The transverse-field Ising model on a gyroelongated triangular pyramid, at Γ = 1

With Pauli matrices on 7 sites, H = C − Γ Σ Xᵢ and C = Σ J ZᵢZⱼ over 15 bonds:
J = 2 on 1–4, 1–5, 2–5, 2–6, 3–4, 3–6, 4–5, 4–6, 5–6
J = 1 on 1–2, 1–3, 1–7, 2–3, 2–7, 3–7
Bound the lowest energy E₀.

Bounds are rounded outwards (lower ones down, upper ones up), and the values g(b) are rounded down before they are summed. Errors come from the printed bounds.

C is least, −8, in 18 configurations, such as {2,3,4,5} down, which frustrates 1–7, 2–3, 2–5, 3–4, 4–5. So −8 − 7×1 = −15 ≤ E₀ ≤ −8. Give each site half of its bonds' energy, of size at most ½Σ|J|. Xᵢ anticommutes with that, so E₀ ≥ −√(1² + 1.5²) − 3×√(1² + 3.5²) − 3×√(1² + 4²) ≥ −25.093. That ignores frustration. Sharing out only 0.1C, and bounding the rest by C's minimum, E₀ ≥ −0.9×8 − √(1² + 0.15²) − 3×√(1² + 0.35²) − 3×√(1² + 0.4²) ≥ −14.621.

No off-diagonal element is positive, so E₀ ≥ min Hψ/ψ over configurations, for any ψ > 0 (Barta). Take ψ = r^(C/2) with r = 0.792. If flipping site i raises C by 2bᵢ, then Hψ/ψ = Σ g(bᵢ) with g(b) = −b/2 − 0.792ᵇ, which is at least −4.155 at b = 8, −3.696 at 7, −2.812 at 5, −2.394 at 4, −1.997 at 3, −1.292 at 1, −1 at 0, −0.763 at −1, −0.513 at −3, −0.542 at −4, −0.71 at −5, −1.616 at −7, −2.46 at −8. The worst configuration at each value of C:
C | configurations | down spins of the worst | Hψ/ψ
−8 | 18 | {2,3,4,5} | g(8) + g(5) + 3g(1) + 2g(0) ≥ −12.843
−6 | 26 | {2,4} | g(8) + g(7) + 2g(0) + 3g(−1) ≥ −12.14
0 | 32 | {1,2} | 2g(5) + g(1) + g(0) + g(−3) + 2g(−4) ≥ −9.513
2 | 30 | {1…5} | g(8) + g(3) + 2g(−1) + 2g(−4) + g(−5) ≥ −9.472
8 | 12 | {1,2,4,5,6} | g(5) + g(1) + 2g(−3) + 2g(−4) + g(−8) ≥ −8.674
10 | 6 | {1} | g(7) + g(−1) + 2g(−4) + 2g(−5) + g(−8) ≥ −9.423
18 | 2 | {1…6} | g(3) + 3g(−5) + 3g(−8) ≥ −11.507
24 | 2 | {} | g(−3) + 3g(−7) + 3g(−8) ≥ −12.741
So Barta's bound is E₀ ≥ −12.843.

The eigenvector certifies −11.75151 ≤ E₀ ≤ −11.75150. It has mean X ≈ 0.71, and weight ≈ 0.61 on the 18 minima of C. Optimized Barta and Rayleigh bounds, with sizes counted after symmetry, and errors from that upper end relative to the 3.7515 that it gains below −8:
  log ψ ∝ C (1 parameter): −12.841 (29%) and −11.629 (3.3%)
  a weight per bond (4 parameters): −12.631 (23%) and −11.642 (2.9%)
  + ZᵢZⱼ at distance 2 (6 parameters): −12.037 (7.6%) and −11.734 (0.47%)
  + any function of each bᵢ (13 parameters): −11.777 (0.68%) and −11.7502 (0.035%)
Minimizing ⟨H⟩ subject only to ⟨O†O⟩ ≥ 0 needs no enumeration. It gives −13.083 (35%; 21 moments) with O spanned by 1 and single Paulis, −12.499 (20%; 46 moments) with bond ZZ too and −11.764 (0.33%; 222 moments, 0.1 s) with all bond strings.

The two simple lower bounds at other fields, each retuned, with wC shared out among the sites and the rest bounded by C's minimum:
Γ | w | anticommutation ≥ | r | Barta ≥ | E₀ ≤
0.25 | 0.05 | −9.74 | 0.67 | −9.05 | −8.57
3 | 0.3 | −27.87 | 0.887 | −24.78 | −23.46
10 | 1 | −74.21 | 0.956 | −71.66 | −70.91